Frustrated array of π junctions on the anisotropic triangular lattice: moment bootstrap

On the infinite anisotropic triangular lattice (parallel chains, joined by zigzag bonds), each site has a phase θ and an integer charge n = −i∂/∂θ. A site has 2 chain bonds and 4 zigzag bonds. With θ_ij = θ_i − θ_j,
H = ½ Σ n_i² + (1/3) Σ_chain cos θ_ij + (1/12) Σ_zigzag cos θ_ij.
Bound the ground-state energy per site, e.

Bounds and proved ranges are rounded outwards (lower ends down, upper ends up). Gaps come from the rounded bounds.

A first lower bound is an uncertainty relation. Let C + iS = −(1/3) Σ_chain exp i(θ − θ_j) − (1/12) Σ_zigzag exp i(θ − θ_j) around a site, so that C² + S² ≤ 1. For A = n − i(0.6)S, A†A ≥ 0 reads n² ≥ 0.6C − 0.36S². A site's energy is at least ½n² − ½C ≥ 0.18C² − 0.2C − 0.18, so e ≥ −53/225.

Trial states give the upper bounds −0.0121 from a mean-field product with |⟨exp iθ⟩| = 0.51; −0.0406 from a product of clusters of 4 sites.

The bootstrap works with the moments of a large periodic lattice's ground state, which stays a ground state when averaged over the space group, complex conjugation, the global phase and (θ, n) → (−θ, −n). Let 1 be a neighbour of site 0 across a chain bond and 2 be a neighbour across a zigzag bond, with a prime for another such neighbour, and average over the choices. Products are Weyl-ordered. Then
e = ½⟨n²⟩ + (1/3)⟨cos(θ₀ − θ₁)⟩ + (1/6)⟨cos(θ₀ − θ₂)⟩.
Minimizing this under constraints that the ground state obeys gives a lower bound. For any operators O, the matrix ⟨O†O′⟩ is positive (positivity), and ⟨[H, O]⟩ = 0 (stationarity). As no O can lower the energy, the matrix G(O, O′) = ½⟨O†[H, O′] + O′†[H, O]⟩ is positive too (stability). For example,
⟨[H, n₀ exp i(θ₀ − θ₁)]⟩ = 1/6 + (1/6)⟨cos(θ₁ − θ₁′)⟩ + (1/6)⟨cos(θ₁ − θ₂)⟩ − ⟨n₀n₁ cos(θ₀ − θ₁)⟩ + ⟨n₀² cos(θ₀ − θ₁)⟩ − (1/6)⟨cos(2θ₀ − 2θ₁)⟩ − (1/6)⟨cos(2θ₀ − θ₁ − θ₁′)⟩ − (1/6)⟨cos(2θ₀ − θ₁ − θ₂)⟩ = 0
⟨[H, n₀ exp i(θ₀ − θ₂)]⟩ = 1/24 + (1/3)⟨cos(θ₁ − θ₂)⟩ + (1/8)⟨cos(θ₂ − θ₂′)⟩ − ⟨n₀n₂ cos(θ₀ − θ₂)⟩ + ⟨n₀² cos(θ₀ − θ₂)⟩ − (1/24)⟨cos(2θ₀ − 2θ₂)⟩ − (1/3)⟨cos(2θ₀ − θ₁ − θ₂)⟩ − (1/8)⟨cos(2θ₀ − θ₂ − θ₂′)⟩ = 0
G(n, n) = −(1/3)⟨cos(θ₀ − θ₁)⟩ − (1/6)⟨cos(θ₀ − θ₂)⟩
G(exp(iθ), exp(iθ)) = 1/2
G(n exp(iθ), n exp(iθ)) = 1/8 + (3/2)⟨n²⟩ − (1/3)⟨cos(θ₀ − θ₁)⟩ − (1/6)⟨cos(θ₀ − θ₂)⟩
G(exp(iθ), n exp(iθ)) = 1/4 + ⟨n²⟩

The first rung is positivity for the operators 1, n₀, and n_j and exp ±iθ_0j for the 6 neighbours j of site 0. Later rungs add stationarity and stability, which grow with the moments in use, and these groups of operators (not counting any that the first rung has):
phases (19 operators): exp iθ within two steps
two-step (54 operators): exp iθ_ik for two-step paths ijk that contain site 0
doubles (12 operators): exp 2iθ_ij on bonds at site 0
kicks (38 operators): exp iθ_i times 1, n_i, n_j or exp iθ_ij on the same bonds
currents (24 operators): n_i exp ±iθ_ij there
Each dual certificate is checked in interval arithmetic. Its residual is controlled by a priori bounds from ⟨n²⟩ ≤ 1.0, which holds because e is at most the energy of n = 0.

Each row keeps the earlier constraints. Where there was a choice, the first column shows the gap that each candidate would leave, and the best was taken. Gaps to −0.0406 are relative to the best trial state's gain over the state n = 0, which is 0.0406.
gap if added | added | moments | largest matrix | e ≥ | gap | seconds (other candidates excluded)
– | first rung | 21 | 20 | −0.1234 | 204% | 0.03
phases 204%, two-step 159%, doubles 159%, kicks 113%, currents 113%, stationarity 204%, stability 204% | kicks | 72 | 38 | −0.0864 | 113% | 0.05
phases 102%, two-step 108%, doubles 113%, currents 113%, stationarity 109%, stability 111% | phases | 106 | 50 | −0.0821 | 102% | 0.06
two-step 102%, doubles 102%, currents 102%, stationarity 99%, stability 100% | stationarity | 106 | 50 | −0.0809 | 99% | 0.09
two-step 99%, doubles 99%, currents 96%, stability 94% | stability | 517 | 50 | −0.0788 | 94% | 0.7
two-step 94%, doubles 90%, currents 84% | currents | 517 | 50 | −0.0748 | 84% | 0.8
two-step 77%, doubles 84% | two-step | 847 | 98 | −0.0720 | 77% | 3
– | doubles | 975 | 110 | −0.0715 | 76% | 4
The last rung has 94 stationarity equations. Its gap is 90% without currents, 84% without two-step, 80% without stability, 79% without stationarity, 77% without doubles and still 76% without kicks or without phases.

Some optimal moments of the first and last rungs follow. They are uncertified, and quantities at an optimum use their unrounded values. Extremizing a moment on the last rung, with the energy held below the best trial state's, proves a range for it. A dash marks a first-rung moment that isn't in e.
moment | first rung | last rung | proved range
⟨n²⟩ | 0.13 | 0.15 | 0.05 to 0.31
⟨cos(θ₀ − θ₁)⟩ | −0.49 | −0.41 | −0.55 to −0.17
⟨cos(θ₀ − θ₂)⟩ | −0.14 | −0.07 | −0.20 to 0.08
⟨n₀n₁⟩ | – | −0.06 | −0.16 to 0.03
⟨cos(2θ₀ − 2θ₁)⟩ | – | 0.05 | −0.06 to 0.14
At the last optimum, G(exp(iθ), n exp(iθ))² ≤ G(exp(iθ), exp(iθ)) G(n exp(iθ), n exp(iθ)) reads 0.403² ≤ 0.500 × 0.502. In all, −0.0715 ≤ e ≤ −0.0406. Fitted to the last rung's moments, the operator A ≈ n₀ + 0.35i Σ_chain sin θ_0j + 0.079i Σ_zigzag sin θ_0j + 0.033i Σ_chain sin 2θ_0j + 0.0011i Σ_zigzag sin 2θ_0j has ⟨A†A⟩ = 0.0025 before rounding, against 0.15 for its first term alone, so its square is a nearly tight constraint.

With kicks, phases, stationarity, stability and currents added, at other Josephson couplings:
factor | e ≥ | trial state's e | ⟨n²⟩
1/4 | −0.0041 | −0.0026 | 0.0066 to 0.0163
1/2 | −0.0177 | −0.0103 | 0.020 to 0.089
2 | −0.260 | −0.189 | 0.17 to 0.57
4 | −0.74 | −0.62 | 0.40 to 0.78